The monomer–dimer gas on the simple cubic lattice with two types of bond

The infinite simple cubic lattice has sites A and B in each cell (r₁,r₂,r₃). With a bare letter meaning cell 0, the bonds of type 1 are the translates of A–B, A–B(1,0,0), A–B(0,1,0), A–B(1,0,−1) and A–B(0,1,−1); those of type 2 are the translates of A–B(1,1,−1). Dimers cover bonds, no two sharing a site, with activity 2z on type 1 and z on type 2, where z = 1. Bound the pressure p = lim (ln Z)/N per site.

Bounds are rounded outwards (lower ones down, upper ones up), and the gaps between them come from the printed numbers.

By Heilmann–Lieb the matching polynomial's roots are real, with squares x ≤ 4×10 = 40, as a path continues along bonds of total weight at most 10. So p is the mean of g(x) = ½ ln(1 + x), whose derivatives alternate in sign. By Godsil, ⟨xᵏ⟩ counts closed walks of length 2k on the tree of self-avoiding paths, each outward step weighted by its activity over z.

From any site, the paths of 1, 2, … steps weigh 11, 100, 910, 8024, 71148, and the closed walks of 2, 4, … steps 11, 11² + 5×2×9 + 10 = 221, 11³ + 2×11×100 + 5×2×9² + 10² + 910 = 5351, then 142145 and 3991931.
With six rings of 4 bonds per cell, of total weight 64, the mean first departs from that on the tree of all non-reversing paths at k = 4: 142401 − 8×64/2 = 142145.

For k = 0, 1, …, the moments mₖ = ⟨xᵏ⟩ begin 1, 11, 221, 5351, 142145, 3991931, 116345069, 3481966471. The means of (40 − x)xᵏ begin 29, 219, 3489, 71895, 1693869, 43332171.

A Gauss, Radau or Lobatto rule replaces the spectrum by a few weighted nodes with the same moments up to order K, fixing none, one or both ends of x's range as nodes. The others are the roots of a polynomial that is orthogonal under the weight which vanishes at those ends. The rule integrates a Hermite interpolant of g, whose remainder has one sign, so rules with a node at 0 give lower bounds and the others upper bounds.
K = 1: Lobatto gives (29/40) g(0) + (11/40) g(40), so p ≥ 0.510.
   Gauss gives g(11), so p ≤ 1.243.
K = 2: Radau gives (100/221) g(0) + (121/221) g(221/11), so p ≥ 0.834.
   Radau gives (841/941) g(219/29) + (100/941) g(40) ≈ 0.9590 + 0.1973, so p ≤ 1.157.
K = 3: Lobatto gives (887/2326) g(0) + 0.5711 g(1163/73) + (167/3514) g(40) ≈ 0 + 0.808 + 0.088, so p ≥ 0.896.
   Gauss, from the roots of 5x² − 146x + 501, gives 0.6694 g((73 − 2√706)/5) + 0.3306 g((73 + 2√706)/5) ≈ 0.537 + 0.540, so p ≤ 1.077.
K = 4: Radau, from the roots of 835x² − 31752x + 231737, gives 0.2891 g(0) + 0.4927 g(9.850) + 0.2182 g(28.18) ≈ 0 + 0.587 + 0.368, so p ≥ 0.955.
   Radau, from the roots of 4435x² − 110072x + 297657, gives 0.59756 g(3.0886) + 0.380035 g(21.7304) + 0.02240 g(40) ≈ 0.4207 + 0.5936 + 0.0416, so p ≤ 1.056.
K = 5: Lobatto, from the roots of 33073x² − 1112182x + 6861277, gives 0.2580 g(0) + 0.46522 g(8.1392) + 0.26593 g(25.489) + 0.01088 g(40) ≈ 0 + 0.5147 + 0.4357 + 0.0202, so p ≥ 0.970.
   Gauss, from the roots of 8375x³ − 393195x² + 4506259x − 7487379, gives 0.4822 g(1.994) + 0.36508 g(14.941) + 0.15273 g(30.014) ≈ 0.2644 + 0.5054 + 0.2623, so p ≤ 1.033.

Gaps are relative to the last row's midpoint, p ≈ 1.01, and K = 9 is skipped.
K | p ≥ | p ≤ | gap/p
6 | 0.987 | 1.026 | 3.9%
7 | 0.992 | 1.017 | 2.5%
8 | 0.998 | 1.014 | 1.6%
10 | 1.0030 | 1.0093 | 0.62%
11 | 1.0037 | 1.0079 | 0.42%
These rules and 11 exact moments took 2 s. The Mayer series begins 11/2 − 221/4 + 5351/6 − 142145/8 ≈ −16926, with growing terms. Over a range of z, K = 8 gives:
z | p ≥ | p ≤
1/4 | 0.54111 | 0.54185
1/2 | 0.7554 | 0.7597
1 | 0.998 | 1.014
2 | 1.262 | 1.300
4 | 1.537 | 1.609
10 | 1.910 | 2.042

The covered share of the sites is ρ = ⟨zx/(1 + zx)⟩. Its derivatives in x alternate too, and the rules without the top node are Padé approximants. These are the first few.
ρ ≤ 11z/(1 + 11z) ≤ 0.9167
ρ ≥ 121z/(11 + 221z) ≥ 0.5215
ρ ≤ (55z + 501z²)/(5 + 146z + 501z²) ≤ 0.8528
ρ ≥ (9185z + 164737z²)/(835 + 31752z + 231737z²) ≥ 0.6579
ρ ≤ (92125z + 2474270z² + 7487379z³)/(8375 + 393195z + 4506259z² + 7487379z³) ≤ 0.8112
K = 11 gives 0.749 ≤ ρ ≤ 0.766. The Bethe approximation, which ignores rings, gives p ≈ 1.0044, and that is not excluded by the bounds.